Bound states of a network with one attractive vertex and three leads

The wires are AE, DE, FG, GH, GI of length 1; AD, DF of length 2; AB, AC of length 3. Half-infinite leads start at C (two of them) and E. A continuous ψ has the energy ∫ψ′² + Σαψ(vertex)², with α = −1 at H; α = 0 at A, B, C, D and G; α = 1 at E, F and I. Count the levels λ = −κ² below the continuum, and bound them.

Bounds on λ and κ are rounded outwards (lower ones down, upper ones up), and for the supersolution κ coth κℓ is rounded down and κ/sinh κℓ up. Percentages and factors come from the printed bounds, and are rounded up.

For given vertex values, named after the vertices, the least energy is approached with ψ linear on the wires and nearly constant on the leads:

13A²/6 + B²/3 + C²/3 + 2D² + 3E² + 5F²/2 + 3G² + 2I² − 2AB/3 − 2AC/3 − AD − 2AE − 2DE − DF − 2FG − 2GH − 2GI
= (1/3)(B − A)² + (1/3)(C − A)² + 2(I − G/2)² + (3/2)(A − D/3 − 2E/3)² + (7/3)(E − 4D/7)² + (15/14)(D − 7F/15)² + (34/15)(F − 15G/34)² + (35/17)(G − 17H/35)² − (17/35)H².

With one negative square, there is exactly one negative level.

Cutting every wire at its midpoint lowers all levels, and forcing ψ = 0 at a vertex's neighbours raises the lowest. Either way, each attractive vertex is left at the centre of a star, whose κ solves one equation.

vertex | cut star | pinned star
H | κ[tanh(κ/2)] = 1, κ ≤ 1.544 | unbound: Σ1/ℓ = 1 ≥ 1

So λ₁ ≥ −2.39. No pinned star binds, though the network does.

For given vertex values, the least energy plus κ²∫ψ² is a quadratic form. Its matrix Q has the diagonal α + κ×(leads) + Σκ coth κℓ and the off-diagonals −κ/sinh κℓ. At κ = 0.89, (κ coth κℓ, κ/sinh κℓ) is (1.251, 0.880) for ℓ = 1; (0.942, 0.309) for ℓ = 2; (0.898, 0.124) for ℓ = 3. Rounded down and applied to (1, 1, 1, 1, 1, 5, 17, 60, 7), Q gives

A: 3.989×1 − 0.124×(1 + 1) − 0.309×1 − 0.880×1 = 2.552
B: 0.898×1 − 0.124×1 = 0.774
C: 2.678×1 − 0.124×1 = 2.554
D: 3.135×1 − 0.309×(1 + 5) − 0.880×1 = 0.401
E: 4.392×1 − 0.880×(1 + 1) = 2.632
F: 3.193×5 − 0.309×1 − 0.880×17 = 0.696
G: 3.753×17 − 0.880×(5 + 60 + 7) = 0.441
H: 0.251×60 − 0.880×17 = 0.1
I: 2.251×7 − 0.880×17 = 0.797

Such a positive vector with no negative row (a supersolution) makes Q positive semidefinite, so λ₁ ≥ −0.7921. In general Q has one negative pivot for each level below −κ². Take the pivots from A to I.

At κ = 0.882 they are 3.96, 0.887, 2.65, 3.09, 3.89, 3.15, 3.49, 0.025, 0.0092, and at 0.881 the negative one is I's −0.062, so −0.7780 ≤ λ₁ ≤ −0.7761.

Against that upper bound, κ² of the deepest cut star overstates the binding energy by at most a factor of 3.1, and the supersolution, with κ set just above the numerical ground state's, overstates it by at most 2.1%.

With R the inverse of the zero-energy form's matrix, changing one α by −1/Rᵥᵥ makes that form singular, and a level passes through zero.

vertex | α | Rᵥᵥ | the count becomes
A | 0 | 47/34 | 2 for α < −34/47 ≈ −0.723
B | 0 | 149/34 | 2 for α < −34/149 ≈ −0.228
C | 0 | 149/34 | 2 for α < −34/149 ≈ −0.228
D | 0 | 35/34 | 2 for α < −34/35 ≈ −0.971
E | 1 | 13/17 | 2 for α < −4/13 ≈ −0.308
F | 1 | 15/34 | 2 for α < −19/15 ≈ −1.27
G | 0 | 0 | 1 for every α
H | −1 | −35/17 | 0 for α ≥ −18/35 ≈ −0.514
I | 1 | 1/2 | 2 for α < −1